Ground-state bootstrap of an anharmonic well in a magnetic field

A spinless particle of unit mass and charge moves in ℝ², with ħ = 1, in a uniform field B = 2 across the plane. H = ½(p − A)² + V, with A = ½B(−y, x) and
  V = 0.5x² + 0.1x⁴ − y² + 0.5y⁴ + 0.5x²y² − 0.5y³.
Bound the ground energy E₀ on both sides.

Bounds, including those on V and trial energies, are rounded outwards (lower ones down, upper ones up). Widths, growth factors and percentages come from the printed numbers, and keep two significant digits.

Expanded,
  H = 0.5p_x² + 0.5p_y² − xp_y + yp_x + 0.1x⁴ + 0.5x²y² + 0.5y⁴ − 0.5y³ + x² − 0.5y².
Means are averaged over the symmetry x → −x with complex conjugation. The equations of motion are
  i[H, x] = p_x + y
  i[H, y] = p_y − x
  i[H, p_x] = p_y − 0.4x³ − xy² − 2x
  i[H, p_y] = −p_x − x²y − 2y³ + 1.5y² + y
and stationarity gives
  O = x: ⟨p_x⟩ + ⟨y⟩ = 0
  O = p_y: −⟨p_x⟩ − ⟨x²y⟩ − 2⟨y³⟩ + 1.5⟨y²⟩ + ⟨y⟩ = 0
  O = xy: ⟨xp_y⟩ + ⟨yp_x⟩ − ⟨x²⟩ + ⟨y²⟩ = 0
  O = xp_x: ⟨p_x²⟩ + ⟨xp_y⟩ + ⟨yp_x⟩ − 0.4⟨x⁴⟩ − ⟨x²y²⟩ − 2⟨x²⟩ = 0
  O = yp_y: ⟨p_y²⟩ − ⟨xp_y⟩ − ⟨yp_x⟩ − ⟨x²y²⟩ − 2⟨y⁴⟩ + 1.5⟨y³⟩ + ⟨y²⟩ = 0
No operator lowers the ground energy, so ⟨O†[H, O]⟩ ≥ 0:
  O = x − iy: −⟨xp_y⟩ + ⟨yp_x⟩ + ⟨x²⟩ + ⟨y²⟩ + 1 ≥ 0
  O = p_x + ip_y: −⟨p_x²⟩ − ⟨p_y²⟩ + 0.4⟨x³p_y⟩ − ⟨x²yp_x⟩ + ⟨xy²p_y⟩ − 2⟨y³p_x⟩ + 1.5⟨y²p_x⟩ + 2⟨xp_y⟩ + ⟨yp_x⟩ + 1.1⟨x²⟩ + 3.5⟨y²⟩ − 1.5⟨y⟩ + 0.5 ≥ 0
  O = p_x − ip_y: ⟨p_x²⟩ + ⟨p_y²⟩ − 0.4⟨x³p_y⟩ + ⟨x²yp_x⟩ − ⟨xy²p_y⟩ + 2⟨y³p_x⟩ − 1.5⟨y²p_x⟩ − 2⟨xp_y⟩ − ⟨yp_x⟩ + 1.1⟨x²⟩ + 3.5⟨y²⟩ − 1.5⟨y⟩ + 0.5 ≥ 0
  O = p_x − ix: −⟨p_x²⟩ + ⟨xp_y⟩ − ⟨yp_x⟩ − 0.4⟨x⁴⟩ − ⟨x²y²⟩ − 1.4⟨x²⟩ + 0.5⟨y²⟩ + 1.5 ≥ 0
  O = p_y − iy: −⟨p_y²⟩ + ⟨xp_y⟩ − ⟨yp_x⟩ − ⟨x²y²⟩ − 2⟨y⁴⟩ + 1.5⟨y³⟩ + 0.5⟨x²⟩ + 4⟨y²⟩ − 1.5⟨y⟩ ≥ 0
Products of x and p are Weyl-ordered.

The lowest Landau level and V ≥ −1.417, which a sum of squares proves, give E₀ ≥ −0.417. With mixed moments, H equals 0.46 + v†Gv, where the positive pivots of G's Gaussian elimination show that it is a sum of squares:
  v = (ip_y, p_x, y², ixy, x², y, ix, 1), G = [0.5, 0.372, 0.249, 0, 0.1104, 0.2928, −0.5, −0.3022; 0.372, 0.5, 0, −0.05934, 0, 0.5, −0.8441, 0; 0.249, 0, 0.5, 0.0492, 0.2212, −0.25, 0.1428, −0.5733; 0, −0.05934, 0.0492, 0.0576, 0.02181, −0.07497, 0.1105, −0.05973; 0.1104, 0, 0.2212, 0.02181, 0.1, −0.1105, 0.0633, −0.2541; 0.2928, 0.5, −0.25, −0.07497, −0.1105, 0.6466, −0.8895, 0.27867; −0.5, −0.8441, 0.1428, 0.1105, 0.0633, −0.8895, 1.5082, −0.1733; −0.3022, 0, −0.5733, −0.05973, −0.2541, 0.27867, −0.1733, 0.6769], pivots ≈ 0.50, 0.22, 0.22, 0.042, 0.0021, 9.2×10⁻⁴, 0.0044, 0.017
So E₀ ≥ 0.46.

By themselves, squares O†O with O above weight 2 add nothing, since their leading terms can't cancel. They count in the rows that impose both ⟨O†O⟩ ≥ 0 and ⟨O†[H, O]⟩ ≥ 0. The weights are 1 for x and y and 2 for each momentum. The table has the least and greatest ⟨H⟩ that the constraints allow, for all O up to a weight, from exactly checked semidefinite duals. The width between them is relative to E₀ − min V ≈ 2.13.

constraints | free moments | lower | upper | width | seconds
squares only | 16 | 0.47 | none | — | 0.02
both, weight 2 | 13 | 0.47 | 1.25 | 0.37 | 0.05
both, weight 3 | 27 | 0.7130 | 0.795 | 0.038 | 0.1
both, weight 4 | 43 | 0.7181162 | 0.718195 | 3.7×10⁻⁵ | 0.5
both, weight 5 | 70 | 0.71812497 | 0.71812503 | 2.8×10⁻⁸ | 2

A trial state with 46 oscillator states a mode gives E₀ ≤ 0.71812500. With constraints left out at weight 4, each bound's distance from the opposite end of the best interval, [0.71812497, 0.71812500], grows by the factor in brackets:

restriction | lower | upper
momenta appear in no product | 0.690 (×3200) | 1.23 (×7300)
no product of two momenta | 0.71796 (×19) | 0.733 (×210)
no O above weight 2 mixes variables | 0.7167 (×160) | 0.741 (×330)
⟨O†[H, O]⟩ ≥ 0 only to weight 3, stationarity kept | 0.7153 (×320) | 0.792 (×1100)
⟨O†O⟩ only to weight 3 | 0.71794 (×21) | 0.740 (×310)

With ⟨H⟩ at most the trial state's energy, the constraints bound other means, beside uncertified values.

mean of | certified at weight 4 | an optimum with squares only
L = xp_y − yp_x | [1.03365, 1.03411] | 0.71
x² + y² | [1.58888, 1.58918] | 1.45
y | [1.01162, 1.01192] | 0.36
x² − y² | [−1.06928, −1.06903] | −1.00
(x² + y²)² | [3.76259, 3.76347] | 2.85

The trial states (x + iy)ᵐ exp(−(x² + y²)/4v) have energies
  m = 0: 0.25/v + 0.5v + 2.3v² ≤ 1.172 at v = 0.35
  m = 1: 0.5/v − 1 + v + 6.9v² ≤ 1.586 at v = 0.31
At B = 0, weight 4 and a trial state put the ground energy in [0.40126, 0.40139], so the diamagnetic shift is in [0.316734, 0.316865]. Keeping the zero-field state adds B²⟨x² + y²⟩/8 ≈ 0.754, which is 140% above the shift's upper bound. In other fields, at weight 4:

B | E₀ | ⟨xp_y − yp_x⟩
1 | [0.48933, 0.48972] | [0.4236, 0.4251]
3 | [1.028315, 1.028343] | [1.8389, 1.8393]
4 | [1.386729, 1.386739] | [2.7396, 2.7398]